A sum of squares for the Hubbard model on a tetrahedron

The operator cᵢσ removes an electron of spin σ, with nᵢσ = c†ᵢσcᵢσ and nᵢ = nᵢ↑ + nᵢ↓. Summing over both spins, over all sites and over the bonds 1–2, 1–3, 1–4, 2–3, 2–4, 3–4, H = −Σ t(c†ᵢσcⱼσ + h.c.) + Σ U nᵢ↑nᵢ↓. There are N particles. Enclose the lowest eigenvalue E₀ for
  (a) t = 1; U = −2; N = 5
  (b) t = 1; U = 2; N = 3

Bounds are rounded outwards (lower ones down, upper ones up). Unless stated otherwise, percentages come from the rounded numbers as printed.

(a) The aim is to write the energy as a constant plus squares A†A, whose means cannot be negative. H is unchanged by complex conjugation, ↑ ↔ ↓ and the site permutations (1 2 3 4) and (1 2). Average the ground state over the group that these generate, and write ≃ between operators that then have equal means. Then H ≃ −24c†₁↑c₂↑ − 8n₁↑n₁↓. Take
  A₁ = c†₁↑ + c†₂↑ + c†₃↑ + c†₄↑ + n₃↓c†₃↑
    A₁†A₁ = 4 − n₁↑ − n₂↑ − n₃↑ + 3n₃↓ − n₄↑ − 3n₃↑n₃↓ − (c†₁↑c₂↑ + c†₁↑c₃↑ + c†₁↑c₄↑ + c†₂↑c₃↑ + c†₂↑c₄↑ + c†₃↑c₄↑ + n₃↓c†₁↑c₃↑ + n₃↓c†₂↑c₃↑ + n₃↓c†₃↑c₄↑ + h.c.) ≃ 4 − n₁↑ − 12c†₁↑c₂↑ − 3n₁↑n₁↓ − 6n₁↑c†₁↓c₂↓
  A₂ = c†₁↑c†₁↓ + c†₁↑c†₂↓ + c†₁↑c†₃↓ + c†₁↑c†₄↓ (a Q condition, as squares of pairs c†c† are called)
    A₂†A₂ = 4 − 4n₁↑ − n₁↓ − n₂↓ − n₃↓ − n₄↓ + n₁↑n₁↓ + n₁↑n₂↓ + n₁↑n₃↓ + n₁↑n₄↓ − (c†₁↓c₂↓ + c†₁↓c₃↓ + c†₁↓c₄↓ + c†₂↓c₃↓ + c†₂↓c₄↓ + c†₃↓c₄↓ − n₁↑c†₁↓c₂↓ − n₁↑c†₁↓c₃↓ − n₁↑c†₁↓c₄↓ − n₁↑c†₂↓c₃↓ − n₁↑c†₂↓c₄↓ − n₁↑c†₃↓c₄↓ + h.c.) ≃ 4 − 8n₁↑ − 12c†₁↑c₂↑ + n₁↑n₁↓ + 3n₁↑n₂↓ + 6n₁↑c†₁↓c₂↓ + 6n₁↑c†₂↓c₃↓
  A₃ = 4c†₁↑c₁↓ − c†₁↑c₂↓ − c†₁↑c₃↓ − c†₁↑c₄↓ (a G condition, as squares of one-body operators are called)
    A₃†A₃ = 16n₁↓ + n₂↓ + n₃↓ + n₄↓ − 16n₁↑n₁↓ − n₁↑n₂↓ − n₁↑n₃↓ − n₁↑n₄↓ − (4c†₁↓c₂↓ + 4c†₁↓c₃↓ + 4c†₁↓c₄↓ − c†₂↓c₃↓ − c†₂↓c₄↓ − c†₃↓c₄↓ − 4n₁↑c†₁↓c₂↓ − 4n₁↑c†₁↓c₃↓ − 4n₁↑c†₁↓c₄↓ + n₁↑c†₂↓c₃↓ + n₁↑c†₂↓c₄↓ + n₁↑c†₃↓c₄↓ + h.c.) ≃ 19n₁↑ − 18c†₁↑c₂↑ − 16n₁↑n₁↓ − 3n₁↑n₂↓ + 24n₁↑c†₁↓c₂↓ − 6n₁↑c†₂↓c₃↓
  (Σn − 5) ≃ −5 + 8n₁↑, whose mean is 0
Let W = 20A₁†A₁ + 4A₂†A₂ + 4A₃†A₃ − 3(Σn − 5), and compare it with the energy term by term:
operator | coefficient in W | in 15H
c†₁↑c₂↑ | 20·(−12) + 4·(−12) + 4·(−18) = −360 | −360
n₁↑n₁↓ | 20·(−3) + 4 + 4·(−16) = −120 | −120
n₁↑ | 20·(−1) + 4·(−8) + 4·19 − 3·8 = 0 | 0
n₁↑c†₁↓c₂↓ | 20·(−6) + 4·6 + 4·24 = 0 | 0
n₁↑n₂↓ | 4·3 + 4·(−3) = 0 | 0
n₁↑c†₂↓c₃↓ | 4·6 + 4·(−6) = 0 | 0
1 | 20·4 + 4·4 − 3·(−5) = 111 | 0
So 15H ≃ W − 111. As ⟨W⟩ ≥ 0, E₀ ≥ −37/5 = −7.4.

For an upper bound, take the product (unnormalized; a ket lists its sites' occupations 0, ↑, ↓ or 2, and its own creation operators stand in the order of those sites, ↑ before ↓):
  7|2↑0⟩ + 6|20↑⟩ − 7|↑20⟩ − 4|↑↑↓⟩ + 4|↑↓↑⟩ − 5|↑02⟩ + |↓↑↑⟩ − 2|02↑⟩ + |0↑2⟩ on sites 1, 2 and 3, with ⟨c†₁↑c₂↑⟩ = −19/197, ⟨c†₁↓c₂↓⟩ = 75/197, ⟨c†₁↑c₃↑⟩ = 25/197, ⟨c†₁↓c₃↓⟩ = 59/197, ⟨c†₂↑c₃↑⟩ = 90/197, ⟨c†₂↓c₃↓⟩ = 50/197, ⟨n₁↑n₁↓⟩ = 85/197, ⟨n₂↑n₂↓⟩ = 53/197, ⟨n₃↑n₃↓⟩ = 26/197
  |2⟩ on site 4
The blocks are created one after another. Between two of them, hopping has mean 0, and densities are independent. This gives −2·(−19/197) − 2·(75/197) − 2·(25/197) − 2·(59/197) − 2·(90/197) − 2·(50/197) = −560/197 from the hopping and −2·(85/197) − 2·(53/197) − 2·(26/197) − 2 = −722/197 from the interaction. So ⟨H⟩ = −1282/197 ≤ −6.5076.

Hence −7.4 ≤ E₀ ≤ −6.5076, a gap of 31% of the energy that the trial state gains by hopping (2.843). Numerically (uncertified) E₀ ≈ −6.6458, so the lower bound has 85% of the slack. Of the unrounded lower bound's slack in the ground state, in shares rounded to add up, the squares in turn hold 29%, under 1%, 71%.

(b) Average as before. Then H ≃ −24c†₁↑c₂↑ + 8n₁↑n₁↓. Take
  A₁ = 7c†₁↑ + 6c†₂↑ + 6c†₃↑ + 6c†₄↑ − 3n₁↓c†₁↑
    A₁†A₁ = 157 − 49n₁↑ − 33n₁↓ − 36n₂↑ − 36n₃↑ − 36n₄↑ + 33n₁↑n₁↓ − (42c†₁↑c₂↑ + 42c†₁↑c₃↑ + 42c†₁↑c₄↑ + 36c†₂↑c₃↑ + 36c†₂↑c₄↑ + 36c†₃↑c₄↑ − 18n₁↓c†₁↑c₂↑ − 18n₁↓c†₁↑c₃↑ − 18n₁↓c†₁↑c₄↑ + h.c.) ≃ 157 − 190n₁↑ − 468c†₁↑c₂↑ + 33n₁↑n₁↓ + 108n₁↑c†₁↓c₂↓
  A₂ = 2 − n₃↑ − 2n₄↑ − c†₁↑c₃↑ + c†₁↓c₃↓ − c†₂↑c₁↑ − 2c†₂↑c₃↑ − c†₂↑c₄↑ − 2c†₂↓c₄↓ − c†₄↑c₃↑ + c†₄↓c₃↓ + 9n₂↑n₂↓
    A₂†A₂ = 4 + n₁↑ + 3n₃↑ + 2n₃↓ − 3n₄↑ + 4n₄↓ − n₁↑n₂↑ − n₁↑n₃↑ − n₁↓n₃↓ + 117n₂↑n₂↓ − 4n₂↑n₃↑ − n₂↑n₄↑ − 4n₂↓n₄↓ + 3n₃↑n₄↑ − n₃↓n₄↓ − 18n₂↑n₂↓n₃↑ − 36n₂↑n₂↓n₄↑ − (2c†₁↑c₂↑ − c†₁↑c₄↑ − 2c†₁↓c₃↓ + 4c†₂↑c₃↑ + 2c†₂↑c₄↑ + 4c†₂↓c₄↓ − 2c†₃↑c₄↑ − 2c†₃↓c₄↓ + 2n₂↑c†₁↑c₃↑ + n₂↑c†₁↑c₄↑ + 18n₂↑c†₂↓c₄↓ + 2n₂↑c†₃↑c₄↑ + 9n₂↓c†₁↑c₂↑ + 18n₂↓c†₂↑c₃↑ + 9n₂↓c†₂↑c₄↑ + n₃↑c†₁↑c₂↑ + n₃↑c†₁↑c₄↑ + n₃↑c†₁↓c₃↓ + n₃↑c†₂↑c₄↑ − 2n₃↑c†₂↓c₄↓ + n₃↑c†₃↓c₄↓ + n₃↓c†₁↓c₄↓ − 2n₄↑c†₁↑c₂↑ − 2n₄↑c†₁↑c₃↑ + 2n₄↑c†₁↓c₃↓ − 4n₄↑c†₂↑c₃↑ − 4n₄↑c†₂↓c₄↓ + 2n₄↑c†₃↓c₄↓ + c†₁↑c†₁↓c₃↓c₂↑ − 2c†₁↑c†₂↓c₄↓c₂↑ − c†₁↑c†₃↓c₃↑c₁↓ + c†₁↑c†₃↓c₄↓c₃↑ + c†₁↑c†₄↓c₃↓c₂↑ + 2c†₁↑c†₄↓c₃↑c₂↓ − 2c†₁↓c†₃↑c₃↓c₂↑ + c†₁↓c†₃↑c₄↑c₃↓ − c†₁↓c†₄↑c₃↓c₂↑ − 2c†₁↓c†₄↓c₃↓c₂↓ + 2c†₂↑c†₃↓c₄↓c₃↑ + c†₂↑c†₃↓c₄↓c₄↑ + 4c†₂↑c†₄↓c₃↑c₂↓ + 2c†₂↑c†₄↓c₄↑c₂↓ + 2c†₂↓c†₃↑c₄↓c₄↑ − c†₃↑c†₄↓c₄↑c₃↓ + 9n₂↑n₂↓c†₁↑c₃↑ − 9n₂↑n₂↓c†₁↓c₃↓ + 9n₂↑n₂↓c†₃↑c₄↑ − 9n₂↑n₂↓c†₃↓c₄↓ + h.c.) ≃ 4 + 7n₁↑ − 10c†₁↑c₂↑ + 117n₁↑n₁↓ − 10n₁↑n₂↑ − 108n₁↑c†₁↓c₂↓ − 2n₁↑c†₂↑c₃↑ − 54n₁↑n₁↓n₂↑
  (Σn − 3) ≃ −3 + 8n₁↑, whose mean is 0
Let W = A₁†A₁ + A₂†A₂ + 23(Σn − 3):
operator | in W | in 20H
c†₁↑c₂↑ | −468 − 10 = −478 | −480
n₁↑n₁↓ | 33 + 117 = 150 | 160
n₁↑ | −190 + 7 + 23·8 = 1 | 0
n₁↑c†₁↓c₂↓ | 108 − 108 = 0 | 0
n₁↑n₂↑ | −10 | 0
n₁↑c†₂↑c₃↑ | −2 | 0
n₁↑n₁↓n₂↑ | −54 | 0
1 | 157 + 4 + 23·(−3) = 92 | 0
So 20H ≃ W − 92 − n₁↑ − 2c†₁↑c₂↑ + 10n₁↑n₁↓ + 10n₁↑n₂↑ + 2n₁↑c†₂↑c₃↑ + 54n₁↑n₁↓n₂↑. As ⟨W⟩ ≥ 0 and products of n's have means in [0, 1] and the other terms in [−½, ½], E₀ ≥ (−92 − 1 − 1 − 1)/20 = −19/4 = −4.75.

For an upper bound, take the state:
  3|2↑00⟩ + 3|20↑0⟩ + 3|200↑⟩ − 3|↑200⟩ − 4|↑↑↓0⟩ − 4|↑↑0↓⟩ + 4|↑↓↑0⟩ + 4|↑↓0↑⟩ − 3|↑020⟩ − 4|↑0↑↓⟩ + 4|↑0↓↑⟩ − 3|↑002⟩ on sites 1, 2, 3 and 4, with ⟨c†₁↑c₂↑⟩ = ⟨c†₁↑c₃↑⟩ = ⟨c†₁↑c₄↑⟩ = 0, ⟨c†₁↓c₂↓⟩ = ⟨c†₁↓c₃↓⟩ = ⟨c†₁↓c₄↓⟩ = 11/50, ⟨c†₂↑c₃↑⟩ = ⟨c†₂↑c₄↑⟩ = ⟨c†₃↑c₄↑⟩ = 49/150, ⟨c†₂↓c₃↓⟩ = ⟨c†₂↓c₄↓⟩ = ⟨c†₃↓c₄↓⟩ = 4/15, ⟨n₁↑n₁↓⟩ = 9/50, ⟨n₂↑n₂↓⟩ = ⟨n₃↑n₃↓⟩ = ⟨n₄↑n₄↓⟩ = 3/50
This gives −6·(11/50) − 6·(49/150) − 6·(4/15) = −122/25 from the hopping and 2·(9/50) + 6·(3/50) = 18/25 from the interaction. So ⟨H⟩ = −4.16.

Hence −4.75 ≤ E₀ ≤ −4.16, a gap of 12% of the energy that the trial state gains by hopping (4.88). Numerically E₀ ≈ −4.1779, so the lower bound has 97% of the slack. The squares hold 19%, 40%, and the leftover terms 41%.